Band bottom of a centred rectangular array of antidots with plane group cm

A particle in the infinite continuum has H = −∇²/(4π²) + V. The cell is spanned by perpendicular vectors of lengths 1 and 0.8, with the extra translation (1/2, 1/2). With centres in fractional coordinates, V = 12 in a disc of radius 0.06 centred at (0, 0.3); V = 6 in discs of radius 0.12 centred at (0.15, 0.85) and (0.35, 0.35); and V = 0 elsewhere. Bound its least energy E₀.

Bounds are rounded outwards (lower ones down, upper ones up), and each term in a sum's upper bound is rounded up. Percentage widths come from the printed numbers.

The discs fill f = 2×π×0.06²/0.8 ≈ 0.028274 and 4×π×0.12²/0.8 ≈ 0.226195 of the cell. So ⟨V⟩ ≈ 1.69646, its variance is σ² ≈ 9.337, and 0 ≤ E₀ ≤ 1.697. Wave vectors are listed in the reciprocal basis, so exp(2πi G·r) is periodic for integers G = (h, j) with h + j even, and |G|² = h² + 1.5625j². The ground state is periodic, and every wave but the constant has kinetic energy t = |G|² ≥ 2.5625. Temple's bound is ⟨V⟩ − σ²/(2.5625 − ⟨V⟩) ≥ −9.1, no better than min V. Capping all those t at 2.5625 lowers H to 2.5625 + V minus 2.5625 times the projector on the constant. So E is a lower bound if 2.5625 + V − E is positive, with harmonic mean at least 2.5625. At E = 0.492 that mean is 1/(0.028274/14.0705 + 0.226195/8.0705 + 0.745531/2.0705) ≈ 2.5634.

The Fourier coefficients are V(G) = Σ V f F S, where F = 2J₁(x)/x at x = 2π|G| × radius, and S is the mean of exp(−2πi G·r) over the centres. Let w sum |V(G)|² over a set of equivalent G, so that by Parseval the w total σ². Off the constant, H ≥ t, so by the Schur complement any E below 2.5625 with Σ w/(t − E) ≤ ⟨V⟩ − E is a lower bound. Try E = 0.563, with F and w calculated from unrounded values:

G | count | t | x | F | S | w | w/(t − 0.563) ≤
(1, 1) | 4 | 2.5625 | 0.60, 1.21 | 0.955, 0.829 | −0.309 − 0.951i, 0.345 + 0.476i | 0.5380 | 0.2691
(2, 0) | 2 | 4 | 0.75, 1.51 | 0.931, 0.741 | 1, −0.309 | 4.59×10⁻⁵ | 0.0001
(0, 2) | 2 | 6.25 | 0.94, 1.88 | 0.893, 0.617 | −0.809 + 0.588i, −0.309 + 0.951i | 2.407 | 0.4233
(2, 2) | 4 | 10.25 | 1.21, 2.41 | 0.829, 0.428 | −0.809 + 0.588i, 0.095 − 0.294i | 0.1184 | 0.0123
(3, 1) | 4 | 10.5625 | 1.23, 2.45 | 0.824, 0.415 | −0.309 − 0.951i, −0.559 − 0.769i | 2.602 | 0.2603
(1, 3) | 4 | 15.0625 | 1.46, 2.93 | 0.755, 0.250 | 0.809 + 0.588i, −0.559 + 0.182i | 0.182 | 0.0126
(4, 0) | 2 | 16 | 1.51, 3.02 | 0.741, 0.221 | 1, −0.809 | 0.000163 | 0.0001
(4, 2) | 4 | 22.25 | 1.78, 3.56 | 0.654, 0.064 | −0.809 + 0.588i, 0.25 − 0.769i | 0.116 | 0.0054

The remaining 3.373, or 36% of σ², has t ≥ 23.0625 and adds at most 0.1500. The total, 1.1332, is under ⟨V⟩ − E ≥ 1.1334, so E₀ ≥ 0.563, which beats 0.492.

Now keep all waves below t = Λ, and write [g] for a function's matrix in them. Schur's bound subtracts ([V²] − [V]²)/(Λ − E) from [V]. Capping the kinetic energy at Λ replaces [V] by [1/(Λ + V − E)]⁻¹ − Λ + E, since a positive g is at least [1/g]⁻¹. Either way, E is a lower bound if t plus that matrix has no eigenvalue below E.

waves | Λ | Ritz (upper) | Schur | capped | width/(⟨V⟩ − E₀) | time
1 | 2.56 | 1.70 | −0.96 | 0.49 | 187% | 3 ms
9 | 10.25 | 1.23 | 0.61 | 0.92 | 48% | 4 ms
23 | 22.25 | 1.081 | 0.977 | 1.000 | 12% | 4 ms
67 | 56.25 | 1.053 | 1.033 | 1.035 | 2.8% | 13 ms
199 | 160 | 1.0490 | 1.0445 | 1.0446 | 0.68% | 0.1 s
593 | 478 | 1.04772 | 1.04687 | 1.04687 | 0.13% | 1.8 s

So 1.04687 ≤ E₀ ≤ 1.04772. The table's percentages take ⟨V⟩ − E₀ as 0.64874. From 67 waves on, the width falls about as Λ^−1.4. The Ritz state has kinetic energy 0.43, and 1.4% and 7.6% of its weight in the two sets of discs, which fill 2.8% and 23%.

Second-order perturbation theory has Σw/t ≈ 0.2100 + 1×10⁻⁵ + 0.3851 + 0.0116 + 0.2463 + 0.0121 + 1×10⁻⁵ + 0.0052, plus at most 0.1463. Its energy, in [0.679, 0.827], is provably too low.

At other strengths:

V scaled by | ⟨V⟩ | capped, one wave | E₀ from 199 waves
−1 | −1.696 | −9.535 | [−2.8129, −2.8042]
0.25 | 0.424 | 0.270 | [0.3706, 0.3711]
1 | 1.696 | 0.492 | [1.0446, 1.0490]
4 | 6.786 | 0.605 | [1.861, 1.888]